The best order of 7 unequal ions in a linear harmonic trap

7 classical particles move on the x axis: 3 of kind A (charge q = 2, trap energy 2x²), 2 of kind B (charge q = 3, trap energy 0.5x²) and 2 of kind C (charge q = 4, trap energy 1.5x²). A pair at distance r adds qq′/r. Find the order in the ground state, and enclose its energy E₀.

Bounds, including the cost of other orders, are rounded outwards (lower ones down, upper ones up), and the closest rival's energy down and its slack up. Percentages come from the printed bounds.

Clusters first. Write each trap energy as kx²/2. The k total 20, so Lagrange's identity bounds the trap energy below by Σ_pairs kk′r²/40, and each pair can be minimized alone.
pair | number | energy | best r | minimum
AA | 3 | (2/5)r² + 4/r | 1.71 | 3.5088
AB | 6 | (1/10)r² + 6/r | 3.107 | 2.8965
AC | 6 | (3/10)r² + 8/r | 2.371 | 5.0606
BB | 1 | (1/40)r² + 9/r | 5.646 | 2.3910
BC | 4 | (3/40)r² + 12/r | 4.309 | 4.1774
CC | 1 | (9/40)r² + 16/r | 3.288 | 7.2986
So E₀ ≥ 84.66. The sum of a triple's three such pair energies has the minimum (certified as below) AAA 11.745 (×1), AAB 9.688 (×6), AAC 14.614 (×6), BAB 8.200 (×3), BAC 12.287 (×12), CAC 18.000 (×3), BCB 11.108 (×2), BCC 16.681 (×2). Each pair lies in 5 triples, and dividing the total by 5 gives E₀ ≥ 87.83. The 35 clusters of 4, divided by 10, give 91.64. The 21 clusters of 5, divided by 10, give 95.21.

In a fixed order each pair energy is convex in x′ − x, so it lies above its tangent at trial positions, a constant force qq′/r². The particles then decouple. With G the net force on one from the others, minimizing kx²/2 − Gx gives E ≥ E_trial − Σ (kx − G)²/(2k) for that whole order. Take BCAAACB at −4.2, −2.1, −0.8, 0, 0.8, 2.1, 4.2. For each later particle, a row gives the distance, the pair energy and the force on that particle.
B₁ | 2.1, 5.7143, 2.721 | 3.4, 1.7647, 0.519 | 4.2, 1.4286, 0.34 | 5, 1.2, 0.24 | 6.3, 1.9048, 0.302 | 8.4, 1.0714, 0.128
C₂ | 1.3, 6.1538, 4.734 | 2.1, 3.8095, 1.814 | 2.9, 2.7586, 0.951 | 4.2, 3.8095, 0.907 | 6.3, 1.9048, 0.302
A₃ | 0.8, 5, 6.25 | 1.6, 2.5, 1.563 | 2.9, 2.7586, 0.951 | 5, 1.2, 0.24
A₄ | 0.8, 5, 6.25 | 2.1, 3.8095, 1.814 | 4.2, 1.4286, 0.34
A₅ | 1.3, 6.1538, 4.734 | 3.4, 1.7647, 0.519
C₆ | 2.1, 5.7143, 2.721
particle | G | kx | slack
B₁ | −4.25 | −4.2 | 0.0013
C₂ | −5.987 | −6.3 | 0.016
A₃ | −3.751 | −3.2 | 0.038
A₄ | 0 | 0 | 0
A₅ | 3.751 | 3.2 | 0.038
C₆ | 5.987 | 6.3 | 0.016
B₇ | 4.25 | 4.2 | 0.0013
The rows' pair energies sum to 13.0838 + 18.4362 + 11.4586 + 10.2381 + 7.9185 + 5.7143, and the trap adds 33.4300. The minimum for BCAAACB is therefore in [100.16, 100.28].

trial for BCAAACB | lower | upper | gap/E₀
equal spacing 1.4 from −4.2, matched to the equilibrium | 62 | 111 | 49%
equilibrium rounded to 0.1 | 100.16 | 100.28 | 0.12%
equilibrium rounded to 0.01 | 100.2599 | 100.2684 | 0.0085%
equilibrium rounded to 0.001 | 100.2673345 | 100.2673432 | 8.7×10⁻⁶%
Measured from the final upper bound, the cluster bounds leave 16%, 12%, 8.6% and 5.0%.

The closest rival, BACAACB, taken at −4, −2, −1, 0.1, 0.9, 2.2, 4.3, has the unbalanced forces 0.117, −0.487, 1.516, −0.929, 0.339, −0.445, −0.011, so it can't go below its energy less its slack, 105.112 − 0.575 = 104.537. Certifying all 108 orders (up to reflection) at their equilibria, in interval arithmetic, took 0.2 s. The table has the lowest 14 and the highest two.
rank | order | spacings | E, at least
1 | BCAAACB | 2.12, 1.27, 0.81, 0.81, 1.27, 2.12 | 100.2673418
2 | BACAACB | 1.97, 1.03, 1.05, 0.81, 1.27, 2.11 | 105.06
3 | BBCAAAC | 1.73, 1.66, 1.15, 0.80, 0.83, 1.42 | 105.15
4 | BAAACCB | 1.98, 0.86, 0.79, 1.06, 1.48, 2.08 | 105.34
5 | BBAAACC | 1.78, 1.46, 0.84, 0.80, 1.12, 1.59 | 105.58
6 | BAACACB | 1.97, 0.86, 0.99, 1.02, 1.27, 2.10 | 106.53
7 | BCAAABC | 2.11, 1.27, 0.81, 0.80, 1.12, 1.37 | 107.42
8 | BBACAAC | 1.76, 1.46, 1.02, 1.01, 0.82, 1.41 | 108.15
9 | BBAACAC | 1.77, 1.46, 0.83, 1.01, 1.01, 1.40 | 108.25
10 | BCBAAAC | 2.04, 1.29, 1.01, 0.78, 0.82, 1.41 | 110.02
11 | BACACAB | 1.96, 1.02, 1.05, 1.05, 1.02, 1.96 | 110.15
12 | BCAABAC | 2.10, 1.26, 0.79, 0.91, 0.87, 1.37 | 111.89
13 | ACAACBB | 1.03, 1.08, 0.80, 1.15, 1.65, 1.72 | 111.91
14 | BAACCAB | 1.97, 0.85, 0.97, 1.27, 1.01, 1.96 | 112.00
107 | AACBBCA | 0.82, 0.89, 1.06, 0.98, 1.06, 0.92 | 145.74
108 | AABBCCA | 0.79, 0.75, 0.95, 1.08, 1.22, 0.94 | 145.79
The first equilibrium's energy is at most 100.2673419. So 100.2673418 ≤ E₀ ≤ 100.2673419, and the ground state is BCAAACB. Any inequivalent order costs at least 4.7 more, about 4.7% of E₀.